Weighted clusters for the transverse-field Ising antiferromagnet on a planar tiling (3³; 3⁶; 3¹²), J = (1, 0.4, 1, 0.8), h = 1.5

Spins 1/2 with Pauli matrices X, Y, Z sit on an infinite planar tiling with the polygons (3³; 3⁶; 3¹²) around its vertices. Its 2D cell has nine sites (A, B1 to B6, C1, C2), and B5(−1,1) is B5 shifted by (−1,1) cells. Each cell's 27 bonds form four symmetry classes:
class 1, J₁ = 1: B1–B3, B1–B4, B2–B5, B2–B6, B3–B4, B5–B6 (making triangles)
class 2, J₂ = 0.4: B1–B2, B3–B5(−1,1), B4–B6(0,1) (making dimers)
class 3, J₃ = 1: B1–C2, B2–C1, B3–C2, B4–C2, B5–C1, B6–C1 (making three-arm stars)
class 4, J₄ = 0.8: A–B1, A–B1(−1,0), A–B2, A–B2(−1,0), A–B3, A–B3(0,−1), A–B4(−1,0), A–B4(0,−1), A–B5(−1,0), A–B5(−1,1), A–B6, A–B6(−1,1) (making a connected net)
H = Σ J ZᵢZⱼ − h Σ Xᵢ counts each bond once, with h = 1.5. Bound the ground-state energy per site, e.

Bounds are rounded outwards (lower ones down, upper ones up). Unless stated otherwise, gaps and percentages come from the printed numbers.

Let z₁, z₂, z₃, z₄ be the means of ⟨ZZ⟩ over each class and x(A), x(B), x(C) those of ⟨X⟩ over each letter's sites. Then e = (2/3)z₁ + (2/15)z₂ + (2/3)z₃ + (16/15)z₄ − (1/6)x(A) − x(B) − (1/3)x(C). A site's X term anticommutes with its half of its bonds, of norm 4.8 at an A site, 2.5 at a B site and 1.5 at a C site. Their squares add, so e ≥ −(1/9)√(1.5² + 4.8²) − (2/3)√(1.5² + 2.5²) − (2/9)√(1.5² + 1.5²) ≥ −2.9739.

Any state bounds e from above. These repeat a unit along the given cell vectors, perhaps with commuting or disjoint gates on top, so that interval arithmetic can evaluate them on the infinite lattice.
optimized unit | repeated by | e ≤
nine unentangled spins | (1,0) (0,1) | −1.6986
nine spins with 27 commuting gates exp(−iθSᶻSᶻ), one a bond, in local axes | (1,0) (0,1) | −1.7689
one 14-site and one 13-site cluster | (1,0) (1,−3) | −1.7669
one 14-site and one 13-site cluster joined by four 4-site gates | (1,0) (1,−3) | −1.7705

For Anderson's cluster bound, spread one cell's total couplings, 6 for z₁, 1.2 for z₂, 6 for z₃, 9.6 for z₄, −1.5 for x(A), −9 for x(B) and −3 for x(C), over the matching terms in a cluster, to make an operator W. Averaged over its symmetry copies, ⟨W⟩ = 9e in the ground state, so e ≥ λ/9 for its lowest eigenvalue λ. The weights can be tuned, and other terms added with weights that cancel over equivalent places, since neither changes that average. These are five of 38 clusters tried with tuned weights, each the best trade-off of bound and simplicity in its size range, except IV, picked as a weaker contrast:
I, B1 with its six neighbours: B1, C2, B2, B3, B4, A, A(1,0)
II, B1 with its six neighbours and two further sites: B1, C2, B2, B3, B4, A, A(1,0), B5, B6
III, C1 with its three neighbours and six further sites: C1, B2, B5, B6, A, A(1,0), A(1,−1), B1, B4(0,−1), B3(1,−1)
IV, a triangle with eight of its 15 neighbours: A, B1, B2, B3, B6, C1, C2, B4, B5, B4(0,−1), B5(−1,1)
V, a class-2 bond with its eight neighbours and two further sites: B1, B2, A, A(1,0), C1, C2, B3, B4, B5, B6, A(0,1), A(1,−1)

The table has certified lower bounds on e, with the number of free weights in brackets. The gap is from a row's best bound to the best trial state's energy, relative to that energy's magnitude, 1.7705.
cluster | sites | bonds by class | equal weights | tuned weights | added pair terms | added three-site terms | gap | seconds
I | 7 | 3+1+3+6 | −1.8675 | −1.8284 (6) | −1.8163 (14) | −1.8150 (46) | 2.5% | 0.6
II | 9 | 6+1+3+8 | −1.8799 | −1.8168 (10) | −1.8068 (30) | −1.8052 (153) | 2.0% | 21
III | 10 | 3+3+3+12 | −1.8626 | −1.8096 (2) | −1.8053 (4) | −1.8051 (11) | 2.0% | 0.8
IV | 11 | 6+3+6+6 | −1.9672 | −1.8463 (10) | −1.8113 (42) | not run | 2.3% | 3
V | 12 | 6+1+6+12 | −1.8277 | −1.8038 (6) | −1.7990 (23) | not run | 1.6% | 3
On V, tuned weights close 42% of the gap from −1.8277 and added pair terms 8.4%. The 10 sites of III beat the 11 of IV by 0.0062.

Number the sites of V from 1 to 12. Each row's terms share its weight evenly.
for | terms | equal weight | mean in a ground state of that W | tuned weight
z₁ | 1–7, 1–8, 2–9, 2–10 | 4 | −0.067 | 4.75
z₁ | 7–8, 9–10 | 2 | 0.084 | 1.25
z₂ | 1–2 | 1.2 | −0.268 | 1.2
z₃ | 1–6, 2–5 | 2 | −0.213 | 2.62
z₃ | 5–9, 5–10, 6–7, 6–8 | 4 | −0.301 | 3.38
z₄ | 1–3, 1–4, 2–3, 2–4 | 3.2 | −0.199 | 5.79
z₄ | 3–7, 3–10, 4–8, 4–9 | 3.2 | −0.424 | 2.7
z₄ | 7–11, 8–11, 9–12, 10–12 | 3.2 | −0.412 | 1.11
x(A) | 3, 4 | −0.75 | 0.674 | −1.45
x(A) | 11, 12 | −0.75 | 0.742 | −0.05
x(B) | 1, 2 | −3 | 0.855 | −6.05
x(B) | 7, 8, 9, 10 | −6 | 0.822 | −2.95
x(C) | 5, 6 | −3 | 0.844 | −3
Equal weights let z₄ be −0.424 on 3–7 but −0.199 on the equivalent 1–3. Tuning gives these two terms the weights 0.68 and 1.4, and both means become −0.336 in a mixture of the tuned W's lowest states. With these rounded weights, interval Cholesky factorization proves W ≥ −16.2341, so e ≥ −1.8038.

That optimum still tells apart operators that the lattice makes equivalent. Added terms equalize the sets (a) and (b) in turn, each the best of up to four tried, using three of the 17 further free weights.
set | added terms | mean just before its turn | weight
(a) | Y₃Y₄ | −0.165 | −0.2
(a) | Y₃Y₁₁, Y₃Y₁₂, Y₄Y₁₁, Y₄Y₁₂ | −0.056 | 0.2
(b) | Y₁Y₃, Y₂Y₃, Y₁Y₄, Y₂Y₄ | 0.205 | 0.26
(b) | Y₃Y₇, Y₃Y₁₀, Y₄Y₈, Y₄Y₉ | 0.178 | −0.39
(b) | Y₇Y₁₁, Y₈Y₁₁, Y₉Y₁₂, Y₁₀Y₁₂ | 0.212 | 0.13
The 13 earlier weights are now 4.82, 1.18, 1.2, 2.69, 3.31, 6.19, 2.22, 1.19, −1.44, −0.06, −6.63, −2.37, −3. With this rounding, W ≥ −16.2159, so e ≥ −1.8018, a gain of 0.002. With unrounded weights, the two steps bring 67% and 33% of the gain. The table's −1.7990 comes from a separate certificate, with all 23 free weights tuned to seven decimals.

The best lower bound is the table's entry for V with added pair terms, whose certificate isn't printed. So −1.7990 ≤ e ≤ −1.7705, which is 0.0719 to 0.1004 below the unentangled state's −1.6986.
uncertified mean | optimum of cluster V | best trial state | difference × coefficient in e
z₁ | −0.0055 | 0.0940 | 0.0663
z₂ | 0.0757 | 0.1407 | 0.0087
z₃ | −0.2764 | −0.3482 | −0.0479
z₄ | −0.3421 | −0.4179 | −0.0809
x(A) | 0.6786 | 0.3768 | 0.0503
x(B) | 0.8623 | 0.8515 | 0.0108
x(C) | 0.8424 | 0.7795 | 0.0210
The last column adds up to 0.0283, which differs from cluster V's gap of 0.0285 owing to rounding.

Retuning cluster III, without added terms, at other values of h gives these bounds, beside some of its uncertified means:
h | e ≥ | x(A) | x(B) | x(C)
0 | −0.9334 | 0.00 | 0.00 | 0.00
0.5 | −1.1150 | 0.12 | 0.66 | 0.29
1 | −1.4202 | 0.42 | 0.78 | 0.63
2 | −2.2459 | 0.84 | 0.90 | 0.92
2.5 | −2.7049 | 0.90 | 0.93 | 0.95
3.5 | −3.6546 | 0.95 | 0.96 | 0.98
Used as a trial state at another h, the original ground state has energy e + (−(1/9)x(A) − (2/3)x(B) − (2/9)x(C))(h − 1.5), which can't be below that row's bound. Since e ≤ −1.7705, h = 2.5 gives (1/9)x(A) + (2/3)x(B) + (2/9)x(C) ≤ (−2.7049 + 1.7705)/(−1) ≤ 0.935 and h = 1 gives (1/9)x(A) + (2/3)x(B) + (2/9)x(C) ≥ (−1.4202 + 1.7705)/0.5 ≥ 0.700.